Quantum Max Cut on a graph with 9 vertices and 14 edges

On 9 qubits, hᵢⱼ = (1 − SWAPᵢⱼ)/2 projects on a singlet. Bound the top eigenvalue λ of Σ hᵢⱼ over the 14 edges 1–2, 1–6, 1–8, 2–3, 2–6, 3–4, 3–5, 4–5, 4–9, 5–6, 6–7, 7–8, 7–9, 8–9.

Bounds are rounded outwards (lower ones down, upper ones up). Percentages come from the printed bounds, and the share of λ that the matching achieves is rounded down.

Any state's score bounds λ from below. A maximum cut, {1,3,5,7,9} | {2,4,6,8}, misses 2–6, 3–5, 7–9, and scores 11/2 as a product state. Singlets on the matching 1–8, 3–5, 4–9, 6–7 leave 1/4 on the other edges, and score 4 + 10/4 = 6.5.

From above, a star of d edges has Σh ≤ (d+1)/2, so the positive parts of 2⟨h⟩ − 1 form a fractional matching. Its dual, yᵢ + yⱼ ≥ 1 with y = 1/2 on every vertex, gives λ ≤ (14 + 4.5)/2 = 9.25.

Squares of Hermitian operators are nonnegative, and expand by h² = h and {hᵢⱼ, hᵢₖ} = (hᵢⱼ + hᵢₖ − hⱼₖ)/2. Images are under (1 2)(3 8)(4 9)(5 7).
  (9 − 4h₁₂ − 3h₁₆ − 6h₁₈)² = 81 − 38h₁₂ − 30h₁₆ − 51h₁₈ − 6h₂₆ − 12h₂₈ − 9h₆₈, weight 4, 2 images
  (6 − 2h₃₄ − 3h₄₅ − 4h₄₉)² = 36 − 13h₃₄ − 18h₄₅ − 22h₄₉ − 3h₃₅ − 4h₃₉ − 6h₅₉, weight 7, 2 images
  (4 − (h₁₆ + h₂₆) − 2(h₅₆ + h₆₇))² = 16 − 4.5(h₁₆ + h₂₆) − 8(h₅₆ + h₆₇) − 0.5h₁₂ − (h₁₅ + h₁₇ + h₂₅ + h₂₇) − 2h₅₇, weight 40
  (5 − 3(h₁₈ + h₇₈) − h₈₉)² = 25 − 15(h₁₈ + h₇₈) − 6h₈₉ − 4.5h₁₇ − 1.5(h₁₉ + h₇₉), weight 8, 2 images
  (3 − 2(h₃₄ + h₃₅ + h₄₅))² = 9 − 6(h₃₄ + h₃₅ + h₄₅), weight 31, 2 images
The weighted sum is ≥ 0, with constant 2×4×81 + 2×7×36 + 40×16 + 2×8×25 + 2×31×9 = 2750. Dropping non-edges, each coefficient of −h should reach 324:
  1–2: 2×4×38 + 40×0.5 = 324
  1–6, 2–6: 4×30 + 4×6 + 40×4.5 = 324
  1–8, 2–3: 4×51 + 8×15 = 324
  3–4, 8–9: 7×13 + 8×6 + 31×6 = 325
  3–5, 7–8: 7×3 + 8×15 + 31×6 = 327
  4–5, 7–9: 7×18 + 8×1.5 + 31×6 = 324
  4–9: 2×7×22 = 308, short by 16
  5–6, 6–7: 40×8 = 320, short by 4 each
Since h ≤ 1, λ ≤ (2750 + 24)/324 < 8.5618.

Diagonalization certifies 7.72772 ≤ λ ≤ 7.72773. Measured from the lower end, the stars are 20% off and these squares 11%. At level k of a hierarchy, a semidefinite program finds the best sum of squares of degree-k polynomials in Paulis or swaps:
  Pauli level 1 (20 moments): λ ≤ 10.5311, 36% off
  swap level 1 (218 moments): λ ≤ 8.0015, 3.5% off
  Pauli level 2 (218 moments, 0.1 s): λ ≤ 7.8245, 1.3% off
  swap level 1 plus products of two edges (711 moments, 1 s): λ ≤ 7.72773, <0.001% off

Uncertified ⟨h⟩ at swap level 1 (in brackets, the top eigenstate), for one edge of each symmetry class: 0.54 (0.33) on 1–2, 0.42 (0.49) on 1–6, 0.79 (0.81) on 1–8, 0.46 (0.46) on 3–4, 0.52 (0.53) on 3–5, 0.46 (0.32) on 4–5, 0.81 (0.87) on 4–9, 0.67 (0.66) on 5–6. The relaxation puts 12.213 on the 36 pairs within {1…9}, where a total spin ≥ 1/2 allows (9 − 1)(9 + 3)/8 = 12. That constraint alone gives 7.9348, closing 24% of the gap.

Total spin 9/2 scores 0. For each lower total spin S, the top eigenvalue, and its bound from swap level 1 with ⟨hS²⟩ = S(S+1)⟨h⟩ imposed:
  S = 7/2, irrep [8,1], dimension 9 − 1 = 8: x/2 ≈ 2.850, where x³ − 11x² + 36x − 33 = 0; bound 2.873
  S = 5/2, irrep [7,2], dimension 36 − 9 = 27: 5.094; bound 5.331
  S = 3/2, irrep [6,3], dimension 84 − 36 = 48: 6.782; bound 7.013
  S = 1/2, irrep [5,4], dimension 126 − 84 = 42: 7.728; bound 7.931
Only S = 1/2 has a bound reaching λ.

By the printed squares alone, the matching achieves 6.5/8.5618 ≥ 75.9% of λ.